10 repelling beads joined by 12 springs

Classical beads a to j move in a plane. Each of the springs ab, bc, bf, bh, cd, ci, cj, de, df, di, fg, fh has the energy r²/2, and each of the 45 pairs of beads adds −ln r, r being their distance. Springs can cross. Enclose the lowest energy E₀.

Bounds are rounded outwards (lower ones down, upper ones up), the best c down, and energies in other dimensions up. Gaps come from the printed bounds.

For any w > 0, −ln r ≥ m(w) − wr²/2 with m = (1 + ln w)/2, and equality at w = 1/r². Giving each pair a weight w leaves Σ m(w) plus a quadratic form in the positions, with the matrix Ω = L − L(w), where L is the springs' graph Laplacian and L(w) that of the weights. So Ω ⪰ 0 proves E₀ ≥ Σ m(w).

Equal weights. The degrees are 1, 4, 4, 4, 1, 4, 1, 2, 2, 1, and det(λ − L) = λ(λ² − 5λ + 3)(λ² − 7λ + 5)(λ² − 5λ + 5)(λ³ − 7λ² + 11λ − 4). Its lowest nonzero root, 0.52717, must cover the eigenvalue 10w of L(w), so w = 0.05271 (rounded down) and E₀ ≥ −43.72.

Paths. There are 12, 18, 13, 2 pairs at graph distances D = 1, 2, 3, 4. Try w = c/D². By Cauchy–Schwarz a pair's r² is at most D times the sum of r² along a shortest path, so it loads each spring there by c/D, shared equally among such paths. The loads, divided by c, are
bc df: 1 + 5/2 + (11/2)/3 + 1/4 = 5.5833
ab cj de fg: 1 + 3/2 + 4/3 + 1/4 = 4.0833
bf cd: 1 + 3/2 + 3/3 + 1/4 = 3.75
bh ci di fh: 1 + 2/2 + (3/2)/3 = 2.5
Loads up to 1 keep Ω ⪰ 0, so c ≈ 0.1791. The unrounded c gives m ≈ −0.3599, −1.0530, −1.4585, −1.7462 and E₀ ≥ −45.73. Testing Ω directly allows c = 0.2725, for −36.29.

Free weights. E is convex in the Gram matrix of the beads, so its minimum in 9 dimensions is easy to find, and its unrounded distances give the best w, here rounded down.
pairs | D | r | w | m
ab cj de fg | 1 | 2.046 | 0.238 | −0.2177
bc df | 1 | 2.604 | 0.147 | −0.4587
bf cd | 1 | 1.867 | 0.286 | −0.1259
bh ci di fh | 1 | 1.389 | 0.518 | 0.1711
ac bj dg ef | 2 | 4.170 | 0.0575 | −0.9280
af bg ce dj | 2 | 3.711 | 0.0726 | −0.8114
ah ei gh ij | 2 | 2.575 | 0.15 | −0.4486
bd cf | 2 | 3.204 | 0.0974 | −0.6645
bi ch dh fi | 2 | 3.750 | 0.0711 | −0.8218
ad be cg fj | 3 | 5.194 | 0.037 | −1.1484
ag ej | 3 | 5.134 | 0.0379 | −1.1364
ai eh gi hj | 3 | 5.501 | 0.033 | −1.2056
aj eg | 3 | 5.070 | 0.0389 | −1.1234
hi | 3 | 4.661 | 0.046 | −1.0396
ae gj | 4 | 7.215 | 0.0192 | −1.4764
Ω has the diagonal 0.316, 2.475, 2.475, 2.475, 0.316, 2.475, 0.316, 0.41, 0.41, 0.316, and exact elimination finds only the positive pivots 0.316, 0.637, 1.66, 2.26, 0.05, 1.26, 0.04, 0.001, 0.006. So E₀ ≥ −32.652. Weights of 14 digits (<0.01 s) give −32.616919, and with the best of 150 descents in 2D,
−32.616919 ≤ E₀ ≤ −32.616918.

Relative to the spring energy, which the virial theorem fixes at 22.5, the gap is 49% with equal weights, 58% with paths, 16% with the best c and under 0.0001% with free weights. The relaxed optimum spans 2 dimensions (numerically), with Σx² = 43.3, 29.8 along its principal axes. In 1D the best found is −24.059.